Certifying the spin gap of an open chain of 10 sites in the Hubbard model

The 10 sites have one orbital each, and the nine bonds are 1–2–…–10. The Hamiltonian is H = −t Σ hᵢⱼ + U Σ nᵢ↑nᵢ↓, where hᵢⱼ = Σσ (c†ᵢσ cⱼσ + h.c.) hops along a bond. Here t = 1 and U = 3, so energies are in units of t.

For 10 electrons in this finite lattice model, E(S) is the lowest energy with total spin S. Which spin lies lowest, and by how much?

Bounds are rounded outwards (lower ones down, upper ones up). Gaps and percentages come from the rounded numbers.

The one-electron levels are ±1.9190, ±1.6825, ±1.3097, ±0.8308 and ±0.2846, so 10 free electrons close a shell below a gap of 0.5692. Site by site, the frontier orbitals are (0.42, 0.12, −0.39, −0.23, 0.32, 0.32, −0.23, −0.39, 0.12, 0.42) at −0.2846 and (0.42, −0.12, −0.39, 0.23, 0.32, −0.32, −0.23, 0.39, 0.12, −0.42) at 0.2846. Sites 1, 3, 5, 7 and 9 form one sublattice, against five in the other, so Lieb's theorem gives S = 0, but not the size of the gap. The table has the first four of the six possible spins.

S | multiplets | free electrons | E(S) ≤ (Lanczos vector)
0 | 19,404 | −12.05 | −6.467
1 | 29,700 | −11.48 | −6.151
2 | 12,375 | −9.82 | −5.199
3 | 1,925 | −7.20 | −3.743

The trial states suggest Δ = E(1) − E(0) ≈ 0.316, but a positive lower bound on Δ needs a lower bound on E(1) above −6.467. We minimize ⟨H⟩ over moments for which ⟨A†B⟩ is a positive semidefinite matrix, and verify the dual solution in interval arithmetic. The sector enters as ⟨A†Z⟩ = 0 for Z = Σnᵢ − 10 and the total Sᶻ − S and S⁺, which annihilate a multiplet's top state. Moments are averaged over particle–hole conjugation and the symmetry (1↔10, 2↔9, 3↔8, 4↔7, 5↔6). Rung 0 draws A and B from 1, cᵢσ, nᵢ, nᵢ↑nᵢ↓, cᵢ↑cᵢ↓ and the spins Sᵢ, and each later rung adds a family, all together with adjoints, spin-rotated images and i ↔ j.

rung | added | moments | seconds | E(0) ≥ | E(1) ≥ | Δ ≥ | Δ ≤
0 | – | 120 and 205 | 0.06 | −12.054 | −11.485 | −5.018 | 5.903
1 | nᵢ↓cᵢ↑ on the 10 sites | 155 and 275 | 0.07 | −7.167 | −6.761 | −0.294 | 1.016
2 | Sᶻᵢcⱼ↑ + S⁻ᵢcⱼ↓ on the 9 bonds | 263 and 499 | 0.2 | −6.776 | −6.421 | 0.046 | 0.625
3 | Sᶻᵢcₖ↑ + S⁻ᵢcₖ↓ on the 8 pairs i, k two bonds apart | 416 and 811 | 0.5 | −6.650 | −6.358 | 0.109 | 0.499
4 | c†ⱼ↓cᵢ↑cᵢ↓ on the 9 bonds | 626 and 1245 | 1.1 | −6.641 | −6.343 | 0.124 | 0.490
5 | nᵢcⱼ↑ on the 9 bonds | 884 and 1783 | 3.9 | −6.576 | −6.268 | 0.199 | 0.425
6 | c†c and cc on all 45 pairs (the D, Q and G conditions) | 1452 and 3379 | 22 | −6.554 | −6.243 | 0.224 | 0.403

Rung 2 is the first to prove Δ > 0, and the last bracket is 57% as wide as the expected gap. For the other spins, rung 1 without the condition on S⁺ gives E(S) ≥ −5.767 for all S ≥ 2. So the ground state is a singlet, and these bounds put every other spin at least 0.224 higher. The differences of each rung's two lower bounds, 0.406, 0.355, 0.292, 0.298, 0.308 and 0.311 from rung 1 on, are only estimates. At rung 5, a rotation-invariant mixture with only ⟨S²⟩ ≥ 2 has 884 moments and gives E(1) ≥ −6.576, a loss of 0.308. Keeping Sᶻ = 1 but dropping the condition on S⁺ gives −6.268, with no loss at these digits.

Some uncertified moments at rung 6, beside the symmetry-averaged trial states', are:

moment | S = 0, optimum | S = 0, trial | S = 1, optimum | S = 1, trial
⟨Sᶻ₁⟩ | 0.000 | 0.000 | 0.237 | 0.248
⟨Sᶻ₂⟩ | 0.000 | 0.000 | −0.045 | −0.071
⟨Sᶻ₃⟩ | 0.000 | 0.000 | 0.181 | 0.210
⟨Sᶻ₄⟩ | 0.000 | 0.000 | 0.021 | −0.001
⟨Sᶻ₅⟩ | 0.000 | 0.000 | 0.106 | 0.114
⟨h₁₂⟩ | 1.389 | 1.435 | 1.200 | 1.235
⟨h₂₃⟩ | 0.885 | 0.835 | 1.052 | 1.050
⟨h₃₄⟩ | 1.253 | 1.300 | 0.955 | 0.913
⟨h₄₅⟩ | 0.957 | 0.900 | 1.203 | 1.262
⟨h₅₆⟩ | 1.226 | 1.278 | 0.893 | 0.814
electrons per orbital at −0.8308 | 1.774 | 1.769 | 1.716 | 1.736
electrons per orbital at −0.2846 | 1.577 | 1.615 | 1.078 | 1.049
electrons per orbital at 0.2846 | 0.423 | 0.385 | 0.922 | 0.951
electrons per orbital at 0.8308 | 0.226 | 0.231 | 0.284 | 0.263

For other values of U the first rungs give these lower bounds on Δ.

U | E(0) ≤ | E(1) ≤ | difference | rung 1 | rung 2 | rung 3 | rung 4 | rung 5
−8 | −43.074 | −37.788 | 5.286 | 3.523 | 4.095 | 4.288 | 4.451 | 4.840
−2 | −17.908 | −16.871 | 1.037 | 0.556 | 0.663 | 0.732 | 0.820 | 0.951
1 | −9.766 | −9.308 | 0.458 | 0.308 | 0.384 | 0.404 | 0.412 | 0.439
2 | −7.908 | −7.530 | 0.378 | −0.034 | 0.193 | 0.233 | 0.248 | 0.310
4 | −5.380 | −5.115 | 0.265 | −0.446 | −0.053 | 0.037 | 0.051 | 0.122
8 | −3.074 | −2.920 | 0.154 | −0.498 | −0.154 | −0.019 | −0.013 | 0.026
16 | −1.602 | −1.522 | 0.080 | −0.311 | −0.116 | −0.007 | −0.005 | 0.006